A lower bound worked in full for the 1-aminovinyl radical (H₂CCNH₂), (3e, 3o)

The model geometry is C1, with these bond lengths in Å: C1–C2 1.33; C2–N 1.34; C1–H1 1.10; C1–H2 1.09; N–H3 1.01; N–H4 1.01. Angles: N–C2–C1 135°, H1–C1–C2 122°, H2–C1–C2 121°, H3–N–C2 122°, H4–N–C2 121°. Dihedrals: N–C2–C1–H1 −17°, H2–C1–C2–N 165°, H3–N–C2–C1 −34°, H4–N–C2–C1 153°. H is the Coulomb Hamiltonian of 3 electrons in the 3 natural orbitals of a doublet CASSCF/cc-pVDZ solution, with 10 inner orbitals kept full.

Orbitals (main atomic weights):
1: π(C1–C2); C1 2p 54%, C2 2p 41%
2: on C2; C2 2p 66%, C2 2s 15%
3: π*(C1–C2); C2 2p 51%, C1 2p 42%

With E_pq = Σ_σ a†_pσ a_qσ, and leaving out the constant energy of the nuclei and inner orbitals, H = Σ h_pq E_pq + ½ Σ (pq|rs)(E_pq E_rs − δ_qr E_ps). The integrals below, rounded to whole millihartrees (mEh), define this finite model, whose lower bounds say nothing about the continuum. Those not related to them by permutation symmetry are zero.
h₁₁ = −1189, h₂₂ = −1118, h₃₃ = −897, h₁₂ = −40, h₁₃ = 68, h₂₃ = 14
(11|11) = 456, (22|22) = 539, (33|33) = 480, (11|22) = 388, (11|33) = 453, (22|33) = 420
(12|12) = 28, (13|13) = 128, (23|23) = 31
(11|12) = −1, (11|13) = 9, (11|23) = −22, (12|13) = −36, (12|22) = 42, (12|23) = −10, (12|33) = 1, (13|22) = −86, (13|23) = −15, (13|33) = −10, (22|23) = 14, (23|33) = −12

Enclose its lowest doublet energy E by a trial state and a certificate short enough to check.

Energy bounds are rounded outwards (lower ones down, upper ones up), and floors on eigenvalues and the certificate's constant are rounded down. Gaps come from the printed energies.

The determinant Φ with occupations |210⟩ has E₀ = 2h₁₁ + h₂₂ + (11|11) + 2(11|22) − (12|12) = −2292. These orthogonal functions have its spin:
E₃₁²Φ/2, with coupling to Φ (13|13) = 128, lies −2h₁₁ + 2h₃₃ − (11|11) + (33|33) − 2(11|22) + 2(22|33) + (12|12) − (23|23) = 669 above it
E₂₁E₃₁Φ, with coupling to Φ (12|13) = −36, lies −2h₁₁ + h₂₂ + h₃₃ − (11|11) + (22|22) − 2(11|22) + 2(22|33) + (12|12) − (23|23) = 507 above it
E₃₂E₂₁Φ, with squared norm 2 and coupling to Φ h₁₃ + (11|13) + (12|23) + (13|22) = −19
E₃₁E₃₂Φ, with coupling to Φ (13|23) = −15
On Φ and these, H − E₀ has the lower triangle [0; 128, 669; −36, 16, 507; −19, −8, −33, 604; −15, 23, 10, −4, 567]. The coefficients 1, −0.19, 0.07, 0.03, 0.03 give E ≤ −2292 − 28.7313/1.0437 ≤ −2319.52. Full CI, which is numerically exact, gives E ≤ −2320.010, so the correlation energy E₀ − E is 28.010 mEh.

On 3 electrons, H is a sum over pairs of K = (h + h′)/2 + v, where h and h′ act on the pair's two electrons and v is their repulsion. A doublet has on average 1.5 singlet and 1.5 triplet pairs. Each costs at least K's lowest eigenvalue for its spin (the D condition). The normalized pair 11 has 2×(−1189)/2 + 456 = −733.0, and 12 has (−1189 − 1118)/2 + 388 ± 28. Here are K's blocks, as rounded lower triangles, each with a floor on its eigenvalues that was proved by exact elimination.
Singlet 11, 12, 13, 22, 23, 33: [−733.0; −29.7, −737.5; 60.8, −51.0, −462.0; 28.0, 31.1, −14.1, −579.0; −50.9, −62.0, −34.0, 29.7, −556.5; 128.0, −21.2, 33.9, 31.0, −7.1, −417.0] ≥ −814.2
Triplet 12, 13, 23: [−793.5; 21.0, −718.0; 42.0, −4.0, −618.5] ≥ −808.2
So E ≥ −1.5×814.2 − 1.5×808.2 = −2433.6, a gap of 406% of the correlation energy.

Holes give the Q condition. The full shell has the Fock elements F₁₁ = −1189 + 456 + 2×388 − 28 + 2×453 − 128 = 793, F₂₂ = −1118 + 539 + 2×388 − 28 + 2×420 − 31 = 978, F₃₃ = −897 + 480 + 2×453 − 128 + 2×420 − 31 = 1170, F₁₂ = 18, F₁₃ = −95 and F₂₃ = 8, and the energy tr(h + F) = −263. Its 3 holes have −F for h and the same repulsion, and form 1.5 singlet and 1.5 triplet pairs.
Singlet 11, 12, 13, 22, 23, 33: [−337.0; −14.1, −469.5; 79.9, −62.0, −400.5; 28.0, 46.7, −14.1, −439.0; −50.9, −48.5, −23.0, 14.1, −623.0; 128.0, −21.2, 53.0, 31.0, −22.6, −690.0] ≥ −737.2
Triplet 12, 13, 23: [−525.5; 10.0, −656.5; 28.5, 7.0, −685.0] ≥ −690.8
So E ≥ −263 − 1.5×737.2 − 1.5×690.8 = −2405.0, a gap of 303%.

Subtracting squares first does better. Let γ_pq = ⟨E_pq⟩ and Γ_pq,rs = Σ_στ ⟨a†_pσ a†_qτ a_sτ a_rσ⟩ = Γ_qp,sr = Γ_rs,pq in a real state, so that ⟨H⟩ = Σ h_pq γ_pq + ½ Σ (pr|qs) Γ_pq,rs. ‖B‖² is ⟨B†B⟩ summed over any spin components, P†_pq = a†_p↑a†_q↓ + a†_q↑a†_p↓ (one term if p = q), and σ_pq = a†_p σ a_q with Pauli's matrices.
s₁ = ‖P†₁₁ + 0.94P†₁₃ − 0.45P†₁₂ + 0.23P†₃₃‖² = 3.2251 − 2.0861γ₁₁ − 0.2025γ₂₂ − 0.9365γ₃₃ + 0.9γ₁₂ − 2.3124γ₁₃ + 0.846γ₂₃ + 0.5Γ₁₁,₁₁ + 0.2025Γ₁₂,₁₂ + 0.2025Γ₁₂,₂₁ + 0.8836Γ₁₃,₁₃ + 0.8836Γ₁₃,₃₁ + 0.02645Γ₃₃,₃₃ − 0.9Γ₁₁,₁₂ + 1.88Γ₁₁,₁₃ + 0.23Γ₁₁,₃₃ − 0.846Γ₁₂,₁₃ − 0.846Γ₁₂,₃₁ − 0.207Γ₁₂,₃₃ + 0.4324Γ₁₃,₃₃
s₂ = ‖σ₁₃ − 0.19σ₃₁ + 0.13σ₂₁ + 0.07σ₂₂‖² = 0.159γ₁₁ + 0.0147γ₂₂ + 3γ₃₃ + 0.0546γ₁₂ − 0.0338Γ₁₂,₁₂ − 0.0169Γ₁₂,₂₁ − 2.0722Γ₁₃,₁₃ − 1.0361Γ₁₃,₃₁ − 0.0147Γ₂₂,₂₂ − 0.78Γ₁₁,₂₃ + 1.14Γ₁₁,₃₃ + 0.0988Γ₁₂,₁₃ − 0.0546Γ₁₂,₂₂ − 0.2268Γ₁₂,₂₃ + 0.0494Γ₁₂,₃₁ − 0.1134Γ₁₂,₃₂
s₃ = ‖P†₂₂ + 0.62P†₁₁ + 0.12P†₃₃‖² = 1.3988 − 0.3844γ₁₁ − γ₂₂ − 0.0144γ₃₃ + 0.1922Γ₁₁,₁₁ + 0.5Γ₂₂,₂₂ + 0.0072Γ₃₃,₃₃ + 0.62Γ₁₁,₂₂ + 0.0744Γ₁₁,₃₃ + 0.12Γ₂₂,₃₃
s₄ = ‖P†₁₃ − 0.81P†₁₁ + 0.19P†₁₂ − 0.18P†₃₃‖² = 2.7607 − 1.6922γ₁₁ − 0.0361γ₂₂ − 1.0324γ₃₃ + 0.3078γ₁₂ + 1.98γ₁₃ − 0.38γ₂₃ + 0.32805Γ₁₁,₁₁ + 0.0361Γ₁₂,₁₂ + 0.0361Γ₁₂,₂₁ + Γ₁₃,₁₃ + Γ₁₃,₃₁ + 0.0162Γ₃₃,₃₃ − 0.3078Γ₁₁,₁₂ − 1.62Γ₁₁,₁₃ + 0.1458Γ₁₁,₃₃ + 0.38Γ₁₂,₁₃ + 0.38Γ₁₂,₃₁ − 0.0684Γ₁₂,₃₃ − 0.36Γ₁₃,₃₃

In ⟨H⟩ − 90.6s₁ − 70.2s₂ − 38.3s₃ − 11.9s₄, these coefficients change:
constant: −3.2251×90.6 − 1.3988×38.3 − 2.7607×11.9 ≥ −378.63
γ₁₁: −1189 + 2.0861×90.6 − 0.159×70.2 + 0.3844×38.3 + 1.6922×11.9 ≈ −976.3
γ₂₂: −1118 + 0.2025×90.6 − 0.0147×70.2 + 38.3 + 0.0361×11.9 ≈ −1061.96
γ₃₃: −897 + 0.9365×90.6 − 3×70.2 + 0.0144×38.3 + 1.0324×11.9 ≈ −1009.92
γ₁₂: −80 − 0.9×90.6 − 0.0546×70.2 − 0.3078×11.9 ≈ −169.04
γ₁₃: 136 + 2.3124×90.6 − 1.98×11.9 ≈ 321.94
γ₂₃: 28 − 0.846×90.6 + 0.38×11.9 ≈ −44.13
Γ₁₁,₁₁: 228 − 0.5×90.6 − 0.1922×38.3 − 0.32805×11.9 ≈ 171.43
Γ₁₂,₁₂: 388 − 0.2025×90.6 + 0.0338×70.2 − 0.0361×11.9 ≈ 371.6
Γ₁₂,₂₁: 28 − 0.2025×90.6 + 0.0169×70.2 − 0.0361×11.9 ≈ 10.41
Γ₁₃,₁₃: 453 − 0.8836×90.6 + 2.0722×70.2 − 11.9 ≈ 506.51
Γ₁₃,₃₁: 128 − 0.8836×90.6 + 1.0361×70.2 − 11.9 ≈ 108.78
Γ₂₂,₂₂: 269.5 + 0.0147×70.2 − 0.5×38.3 ≈ 251.38
Γ₃₃,₃₃: 240 − 0.02645×90.6 − 0.0072×38.3 − 0.0162×11.9 ≈ 237.14
Γ₁₁,₁₂: −2 + 0.9×90.6 + 0.3078×11.9 ≈ 83.2
Γ₁₁,₁₃: 18 − 1.88×90.6 + 1.62×11.9 = −133.05
Γ₁₁,₂₂: 28 − 0.62×38.3 ≈ 4.25
Γ₁₁,₂₃: −72 + 0.78×70.2 ≈ −17.24
Γ₁₁,₃₃: 128 − 0.23×90.6 − 1.14×70.2 − 0.0744×38.3 − 0.1458×11.9 ≈ 22.55
Γ₁₂,₁₃: −44 + 0.846×90.6 − 0.0988×70.2 − 0.38×11.9 ≈ 21.19
Γ₁₂,₂₂: 84 + 0.0546×70.2 ≈ 87.83
Γ₁₂,₂₃: −20 + 0.2268×70.2 ≈ −4.08
Γ₁₂,₃₁: −72 + 0.846×90.6 − 0.0494×70.2 − 0.38×11.9 ≈ −3.34
Γ₁₂,₃₂: −172 + 0.1134×70.2 ≈ −164.04
Γ₁₂,₃₃: −30 + 0.207×90.6 + 0.0684×11.9 ≈ −10.43
Γ₁₃,₃₃: −20 − 0.4324×90.6 + 0.36×11.9 ≈ −54.89
Γ₂₂,₃₃: 31 − 0.12×38.3 ≈ 26.4
Sharing each, unrounded, among its equal moments gives new integrals, and a new K.
Singlet 11, 12, 13, 22, 23, 33: [−633.43; −0.93, −637.12; 19.74, −2.11, −377.81; 4.25, 2.34, −14.14, −559.19; −12.19, −3.57, −56.26, 4.20, −584.94; 22.55, −7.38, 75.01, 26.40, −32.57, −535.65] ≥ −638.96
Triplet 12, 13, 23: [−657.94; 1.23, −595.37; −0.51, −26.26, −646.94] ≥ −657.98
So E ≥ −378.63 − 1.5×638.96 − 1.5×657.98 = −2324.04, a gap of 14%, and with the short trial state −2324.04 ≤ E ≤ −2319.52.

What each square buys, with the weights optimized afresh each time:
square | E ≥ with those up to it | E ≥ with all but it
s₁ | −2352.0 | −2425.0
s₂ | −2340.2 | −2344.7
s₃ | −2328.8 | −2340.2
s₄ | −2324.0 | −2328.8

A semidefinite program over all squares of aa, a†a† and a†a (DQG) certifies −2320.870 (a gap of 3.1%, in 0.01 s). Adding T1 and T2′, the sums of two squares of cubic operators whose three-electron terms cancel, gives −2320.011 (exact but for rounding).